Two-electron density-matrix bounds for H₃SiCHO with Si–C at 2.8 Å, (8e, 8o)

The model geometry is Cs, with these bond lengths in Å: C–O 1.20; Si–C 1.93; C–H1 1.12; Si–H2, Si–H4 1.49; Si–H3 1.49. Angles: O–C–Si 123°, H3–Si–C 110°, H2–Si–C 108°, H1–C–Si 117°. Dihedrals: H2–Si–C–O 121°, H3–Si–C–O 0°, H1–C–Si–H3 180°. From there Si–C is set to 2.8 Å, the pieces moving rigidly. H is the Coulomb Hamiltonian of 8 electrons in the 8 natural orbitals of a ¹A′ CASSCF/cc-pVDZ solution, with 12 inner orbitals (10 a′, 2 a″) kept full. This finite model is defined by its integrals in double precision, and its lower bounds say nothing about the continuum.

Orbitals (Cs labels; main atomic weights):
1 (a′): σ(Si–H3); H3 1s 53%, Si 3p 32%
2 (a′): σ(C–H1); H1 1s 42%, C 2p 29%
3 (a″): π(C–O); O 2p 64%, C 2p 36%
4 (a′): σ(Si–C); Si 3p 37%, C 2p 36%
5 (a′): σ*(Si–C); Si 3p 37%, C 2p 24%, C 2s 13%
6 (a″): π*(C–O); C 2p 63%, O 2p 36%
7 (a′): σ*(C–H1); H1 1s 36%, C 2p 22%, H3 1s 12%
8 (a′): σ*(Si–H3); H3 1s 30%, Si 3p 28%, H1 1s 14%

The determinant Φ with occupations |22220000⟩ lies at −403.8754 hartree. E is H's lowest singlet eigenvalue, in millihartree (mEh) from there, and −E will be called the correlation energy. How closely does each positivity condition bound E, and what does it forbid?

Energy bounds are rounded outwards (lower ones down, upper ones up). The gaps and percentages that follow come from the printed numbers, and are rounded down where marked ≥.

⟨H⟩ is linear in the one- and two-electron density matrices (the moments), so its minimum under conditions that every state obeys is a lower bound, here certified in interval arithmetic. The minimizing moments are called the optimum. With annihilators a, occupations n = a†a and their total N, ⟨B†B⟩ ≥ 0 for any linear combination B of monomials aa (D), a†a† (Q) or a†a (G). For aaa (T1) or a†aa (T2), the three-electron terms cancel in ⟨B†B + BB†⟩ ≥ 0. The moments are spin-invariant, and obey the sum rules ⟨X(N − 8)⟩ = ⟨XS_z⟩ = 0 for X = 1 or a†a. So the 8 electrons form 10 singlet and 18 triplet pairs, as do the 8 holes. The 616 distinct moments fill blocks of these sizes.
operators | A′ | A″
D, Q, spin 0 | 24 | 12
D, Q, spin 1 | 16 | 12
G, spin 0 | 40 | 24
G, spin 1 | 40 | 24
T1, spin 1/2 | 94 | 74
T1, spin 3/2 | 26 | 30
T2, spin 1/2 | 288 | 224
T2, spin 3/2 | 120 | 104

H couples Φ by V = 135 mEh to a function with occupations |22202000⟩ that lies Δ = 451 above it, so those two alone reach about Δ/2 − √(V² + Δ²/4) = −37. Full CI (924 ¹A′ functions) gives a state Ψ with the leading weights |22220000⟩ 0.874, |22202000⟩ 0.061, |22020200⟩ 0.035, |02220002⟩ 0.0039, |22111100⟩ 0.0031, |20220020⟩ 0.0030 and occupations 1.980, 1.979, 1.919, 1.862, 0.139, 0.083, 0.020, 0.019. Ψ proves E ≤ −111.7167 and is numerically exact, so a lower bound's gap to that is its own slack. Among cheaper upper bounds, CISD (87 functions) gives −103.1, CISDT (299 functions) gives −103.6 and CISDTQ (625 functions) gives −111.48.

In the ladder, Pauli caps each spin orbital at one electron. An eigenvalue is the least value of a condition's mean square over B with coefficients of norm 1, and the last column has those below −10⁻⁵ of the next two conditions, at each optimum.
conditions | E ≥ | gap | gap over −E | seconds | eigenvalues
D | −4697 | 4585.2833 | 4104% | 0.1 | Q −3.0, G −12
D+Pauli | −2854 | 2742.2833 | 2455% | 0.1 | Q −1.0, G −6.0
DQ | −774 | 662.2833 | 593% | 0.1 | G −2.4, T1 −0.50
DG | −125.30 | 13.5833 | 12% | 0.2 | Q −0.041, T1 −0.039
DQG | −119.84 | 8.1233 | 7.3% | 0.2 | T1 −0.0092, T2 −0.015
DQG+T1 | −113.461 | 1.7443 | 1.6% | 0.6 | T2 −0.0043
DQG+T2 | −111.8964 | 0.1797 | 0.16% | 4.6 | T1 −0.00005
DQG+T1+T2 | −111.8865 | 0.1698 | 0.15% | 5.0 | –

D alone lets orbital 1 [σ(Si–H3)] hold 3.94 electrons, and Pauli closes 40% of the D gap.

The D+Pauli optimum violates Q, for example on orbitals 1 [σ(Si–H3)] and 3 [π(C–O)]. For B = a†₁↑a†₃↓, B†B = (1−n₁↑)(1−n₃↓) = 1 − n₁↑ − n₃↓ + n₁↑n₃↓ has the rounded mean 0.000 in Ψ, but −0.974 in that optimum. In all, Q closes 76% of the D+Pauli gap. Imposing this inequality alone gives E ≥ −2825, or 1.4% of the gain from Q. All of Q on these 2 orbitals gives E ≥ −2275, or 28% of that gain.

The DQ optimum violates G, for example on orbitals 3 [π(C–O)], 4 [σ(Si–C)] and 8 [σ*(Si–H3)]. Take B₁ = a†₃↑a₄↓ and B₂ = a†₃↑a₈↓.
rounded mean of | Ψ | DQ
B₁†B₁ = (1−n₃↑)n₄↓ = n₄↓ − n₃↑n₄↓ | 0.036 | 0.040
B₂†B₂ = (1−n₃↑)n₈↓ = n₈↓ − n₃↑n₈↓ | 0.000 | 0.015
B₁†B₂ = (1 − n₃↑)a†₄↓a₈↓ | 0.000 | 0.388
In the last column the cross term's size exceeds the Cauchy–Schwarz limit √(0.040×0.015) = 0.024. For B = B₁ − B₂, ⟨B†B⟩ = 0.040 + 0.015 − 2×0.388 = −0.721, against 0.036 in Ψ. In all, G closes 99% of the DQ gap. Imposing this 2×2 block alone gives E ≥ −772, or 0.3% of the gain from G. All of G on these 3 orbitals gives E ≥ −764, or 1.5% of that gain.

The DG optimum violates Q, for example on orbitals 1 [σ(Si–H3)], 4 [σ(Si–C)] and 5 [σ*(Si–C)]. Take B₁ = a†₅↑a†₅↓, B₂ = a†₄↑a†₄↓ and B₃ = a†₁↑a†₁↓.
rounded mean of | Ψ | DG
B₁†B₁ = (1−n₅↑)(1−n₅↓) = 1 − n₅↑ − n₅↓ + n₅↑n₅↓ | 0.926 | 0.924
B₂†B₂ = (1−n₄↑)(1−n₄↓) = 1 − n₄↑ − n₄↓ + n₄↑n₄↓ | 0.066 | 0.067
B₃†B₃ = (1−n₁↑)(1−n₁↓) = 1 − n₁↑ − n₁↓ + n₁↑n₁↓ | 0.010 | 0.009
B₁†B₂ = a₅↓a₅↑a†₄↑a†₄↓ = a†₄↑a†₄↓a₅↓a₅↑ | −0.245 | −0.252
B₁†B₃ = a₅↓a₅↑a†₁↑a†₁↓ = a†₁↑a†₁↓a₅↓a₅↑ | −0.009 | −0.032
B₂†B₃ = a₄↓a₄↑a†₁↑a†₁↓ = a†₁↑a†₁↓a₄↓a₄↑ | 0.002 | −0.012
For B = B₁ + 3B₂ + 2B₃, the last column gives ⟨B†B⟩ = 0.924 + 9×0.067 + 4×0.009 − 6×0.252 − 4×0.032 − 12×0.012 = −0.221, against 0.078 in Ψ. In all, Q closes 40% of the DG gap. Imposing this 3×3 block alone gives E ≥ −125.18, or 2.2% of the gain from Q. All of Q on these 3 orbitals gives E ≥ −124.99, or 5.7% of that gain.

The DQG optimum violates T1, for example on orbitals 3 [π(C–O)], 4 [σ(Si–C)], 5 [σ*(Si–C)] and 6 [π*(C–O)]. Take B₁ = a₅↑a₃↓a₃↑ and B₂ = a₆↑a₄↓a₃↑ (braces are anticommutators).
rounded mean of | Ψ | DQG
{B₁†, B₁} = n₃↑n₃↓n₅↑ + (1−n₃↑)(1−n₃↓)(1−n₅↑) = 1 − n₃↑ − n₃↓ − n₅↑ + n₃↑n₃↓ + n₃↑n₅↑ + n₃↓n₅↑ | 0.1004 | 0.0978
{B₂†, B₂} = n₃↑n₄↓n₆↑ + (1−n₃↑)(1−n₄↓)(1−n₆↑) | 0.0026 | 0.0008
{B₁†, B₂} = [n₃↑ + (1−n₃↑)]a†₃↓a†₅↑a₆↑a₄↓ = a†₃↓a†₅↑a₆↑a₄↓ | −0.0127 | −0.0217
In the last column the cross term's size exceeds the Cauchy–Schwarz limit √(0.0978×0.0008) = 0.0088. For B = B₁ + 3B₂, ⟨B†B + BB†⟩ = 0.0978 + 9×0.0008 − 6×0.0217 = −0.0252, against 0.0476 in Ψ. In all, T1 closes 79% of the DQG gap. Imposing this 2×2 block alone gives E ≥ −119.64, or 3.1% of the gain from T1. All of T1 on these 4 orbitals gives E ≥ −119.16, or 11% of that gain.

The DQG optimum violates T2, for example on orbitals 3 [π(C–O)], 4 [σ(Si–C)], 5 [σ*(Si–C)] and 6 [π*(C–O)]. Take B₁ = a†₄↓a₃↓a₃↑ and B₂ = a†₅↑a₆↑a₃↑.
rounded mean of | Ψ | DQG
{B₁†, B₁} = n₃↑n₃↓(1−n₄↓) + (1−n₃↑)(1−n₃↓)n₄↓ = n₄↓ + n₃↑n₃↓ − n₃↑n₄↓ − n₃↓n₄↓ | 0.100 | 0.097
{B₂†, B₂} = n₃↑(1−n₅↑)n₆↑ + (1−n₃↑)n₅↑(1−n₆↑) | 0.003 | 0.000
{B₁†, B₂} = [n₃↑ + (1−n₃↑)]a†₃↓a†₅↑a₆↑a₄↓ = a†₃↓a†₅↑a₆↑a₄↓ | −0.013 | −0.022
In the last column B₂ has a mean square of about zero, which by Cauchy–Schwarz leaves no room for such a cross term. For B = B₁ + 3B₂, ⟨B†B + BB†⟩ = 0.097 + 9×0.000 − 6×0.022 = −0.035, against 0.049 in Ψ. In all, T2 closes 98% of the DQG gap. Imposing this 2×2 block alone gives E ≥ −119.53, or 3.9% of the gain from T2. All of T2 on these 4 orbitals gives E ≥ −118.90, or 12% of that gain.

T2 closes 90% of the DQG+T1 gap. Its eigenvalue −0.0043 at that optimum belongs to B = 0.50 n₆↓a₃↑ + 0.50 n₆↑a₃↑ − 0.36 n₃↓a₃↑ − 0.28 a†₃↓a₆↓a₆↑ + 0.17 a†₄↓a₅↓a₃↑ + …

The optima's moments, here and above, are uncertified. In this selection, n with no arrow counts both spins, and S is an orbital's spin.
rounded mean of | Ψ | DQG+T1+T2 | DQG+T1 | DQG | DQ
n₁ | 1.980 | 1.980 | 1.979 | 1.979 | 1.013
n₂ | 1.979 | 1.978 | 1.978 | 1.974 | 1.687
n₃ | 1.919 | 1.918 | 1.916 | 1.911 | 1.064
n₄ | 1.862 | 1.861 | 1.858 | 1.857 | 1.113
n₅ | 0.139 | 0.140 | 0.143 | 0.145 | 0.884
n₆ | 0.083 | 0.083 | 0.086 | 0.090 | 0.936
n₇ | 0.020 | 0.020 | 0.020 | 0.023 | 0.495
n₈ | 0.019 | 0.019 | 0.020 | 0.021 | 0.808
a†₅↑a†₅↓a₄↓a₄↑ | −0.245 | −0.245 | −0.247 | −0.249 | −0.088
a†₆↑a†₆↓a₃↓a₃↑ | −0.191 | −0.191 | −0.192 | −0.195 | −0.026
a†₈↑a†₈↓a₁↓a₁↑ | −0.066 | −0.066 | −0.066 | −0.066 | 0.001
S₇·S₈ | −0.005 | −0.005 | −0.004 | −0.003 | 0.042

So −111.8865 ≤ E ≤ −111.7167. CISD provably holds at least 103.1/119.84 ≥ 86.0% of the correlation energy by DQG, and 103.1/111.8865 ≥ 92.1% by DQG+T1+T2.